Delsarte–Yudin and Cohn–Woo three-point bounds for 30 axes on ℝP³ with the Yukawa repulsion exp(−2r)/r

N = 30 undirected axes in ℝ⁴ act as classical particles. Two at an angle θ have the distance r = sin θ. (As unit quaternions they are orientations of a rigid body, and θ is half the rotation angle.) The energy E sums exp(−2r)/r over all 435 pairs, and E₀ is its minimum.

Bounds are rounded outwards (lower ones down, upper ones up). The percentages that pairs and triples leave or close come from the printed bounds, and shares of the slack are rounded so that they add up.

Write exp(−2r)/r as f(t), with t = cos²θ. The zonal polynomials of ℝP³ are P₁ = (4t − 1)/3, P₂ = (16t² − 12t + 1)/5, P₃ = (64t³ − 80t² + 24t − 1)/7, P₄ = (256t⁴ − 448t³ + 240t² − 40t + 1)/9, … By the addition theorem, each structure factor S_k = 1 + (1/15) Σ_pairs P_k(t) is a sum of squares. For h = Σ c_k P_k,
E = 450 c₀ − 15 h(1) + Σ_pairs (f − h) + 15 Σ_(k≥1) c_k S_k,
so E₀ ≥ 450 c₀ − 15 h(1) if h ≤ f and c₁, c₂, … ≥ 0.

Where should h touch f? The uniform moments are ⟨t^j⟩ = 1/4, 1/8, 5/64, 7/128, … If S₁ to S_m vanished, a particle's 29 partners would have Σ t^j = 30⟨t^j⟩ − 1 = 13/2, 11/4, 43/32, 41/64, … up to j = m. Rule m, the Gauss or Radau quadrature for these sums, puts w partners at each root t of a polynomial. As f's derivatives are nonnegative, its Hermite interpolant there is an h ≤ f. Each has c_k ≥ 0, and proves E₀ ≥ 15 Σ w f. The last column is the rule's own 1 + Σ w P_(m+1)(t), which no real configuration can make negative. All entries are calculated from the unrounded t and w.
m | polynomial | t (w) | f(t) | lower bound | S_(m+1)
1 | 58t − 13 | 0.224 (29) | 0.1950 | 84.8 | −4.1
2 | t(26t − 11) | 0 (13.64), 11/26 (15.36) | 0.1353, 0.2882 | 94.10 | −1.6
3 | 32t² − 18t + 1 | 1/16 (18.29), 1/2 (10.71) | 0.1489, 0.3438 | 96.108 | 0.83
At m = 4, the rule has a root outside (0, 1). Rule 3 has S₅ = 3.6, S₆ = −1.3, S₇ = 1.3, S₈ = 1.2, S₉ = 1.5. Imposing S_k ≥ 0 up to k = 16 gives 96.213.

For an explicit h of degree 3, round the nodes to 0.05, 0.05, 0.5, 0.5 (doubled where h is tangent). Calculated unrounded and shown to 5 decimals, f's divided differences are
order 0: 0.14606, 0.14606, 0.34382, 0.34382
order 1: 0.22673, 0.43946, 0.83005
order 2: 0.47272, 0.86799
order 3: 0.87839
h = 0.14606 + 0.22673(t − 0.05) + 0.47272(t − 0.05)² + 0.87839(t − 0.05)²(t − 0.5)
= 0.13481 + 0.22558t − 0.05432t² + 0.87839t³
= 0.25304 + 0.5092 P₁ + 0.32615 P₂ + 0.09607 P₃.
Here f − h = (t − 0.05)²(t − 0.5)² f⁽⁴⁾(ξ)/24 ≥ 0, h(1) = 1.18446 and E₀ ≥ 96.10.

Could real particles follow rule 3? Call its shells A, B. The polynomials ℓ_a = Σ ℓ_ak P_k that are 1 on shell a and 0 on the others are 0.5714 − 1.7143 P₁, 0.4286 + 1.7143 P₁. Sums of their products would be uniform averages, so a pair in shell c, at t, would carry 30 Σ ℓ_ak ℓ_bk P_k(t)/n_k − ℓ_a(1)δ_bc − ℓ_b(1)δ_ac triangles with the other sides a and b, where n_k = 1, 9 counts harmonics. The table uses the unrounded t and ℓ.
ab on c | Gram determinant (best signs) | count
AA on A | 0.844 | 9.633
AB on A | 0.463 | 7.653
BB on A | 0.188 | 3.061
AA on B | 0.463 | 13.061
AB on B | 0.188 | 5.224
BB on B | 0.207 | 4.49
The counts aren't all integers.

For three distinct particles x, y, z let u = x·y, v = x·z, p = y·z − uv and q = (1 − u²)(1 − v²). The zonal polynomials of the azimuths about x become Q₀ = 1, Q₁ = p, Q₂ = (3p² − q)/2, Q₃ = (5p³ − 3pq)/2, Q₄ = (35p⁴ − 30p²q + 3q²)/8, Q₅ = (63p⁵ − 70p³q + 15pq²)/8, … Averaged over triples, for i, j of the parity of k, M_k[i, j] = 28⟨u^i v^j Q_k⟩ + ⟨u^(i+j) (1 − u²)^k⟩ is positive semidefinite, by the same addition theorem, and the Gram determinant requires q ≥ p². A semidefinite program adds this up to total degree D, and interval arithmetic verifies its bound.
D | moments | nearest shells t (w) with w > 0.06, uncertified | lower bound | seconds
12 | 33 | 0.01 (6), 0.1 (12.9), 0.51 (10.1) | no gain | 0.6
16 | 63 | 0.002 (4.5), 0.08 (11.5), 0.16 (3), 0.51 (9.9), 0.6 (0.1) | 96.232 | 0.9
20 | 107 | …, 0.05 (9.6), 0.14 (6.2), 0.35 (1), 0.52 (9.2), 0.62 (0.1) | 96.309 | 3.0
24 | 168 | …, 0.04 (7.8), 0.12 (7.4), 0.25 (1.4), 0.5 (6.2), 0.54 (3.3) | 96.329 | 53

The best of 1000 numerical descents has, numerically, 6 kinds of site (5 + 5 + 5 + 5 + 5 + 5), with t from 8×10⁻⁶ to 0.602. Its verified energy gives 96.329 ≤ E₀ ≤ 96.504. Random positions average 129.41, so the correlation energy (the amount that the upper bound saves) is 32.91. Pairs alone leave 0.88% of the correlation energy. Triples close 0% of that at D = 12, 6.5% at D = 16, 33.0% at D = 20 and 39.9% at D = 24, leaving 0.53%.

At D = 20 the gain over pairs (uncertified) falls to 87% without M₀, 38% without M₁, 31% without M₂, 8% without M₃, 54% without M₄ and 59% without M₅. It stays above 95% without q ≥ p². These tests don't cover the other constraints. At D = 24, S₁ to S₇ are 0.00018, 0.0020, 0.0081, 1.2, 2.5, 0.23, 0.26 in the relaxed optimum and 5.2×10⁻⁵, 0.0035, 0.011, 1.3, 2.2, 0.27, 0.72 in the trial. On the trial, the certificate's slack comes from M₆ (26%), penalized triangles (16%), M₃ (16%), M₄ (15%), M₅ (11%), M₂ (9%) and smaller terms (7%). No pair's slack can exceed the gap, so interval bounds on it show that a ground state has every r ≥ 0.22.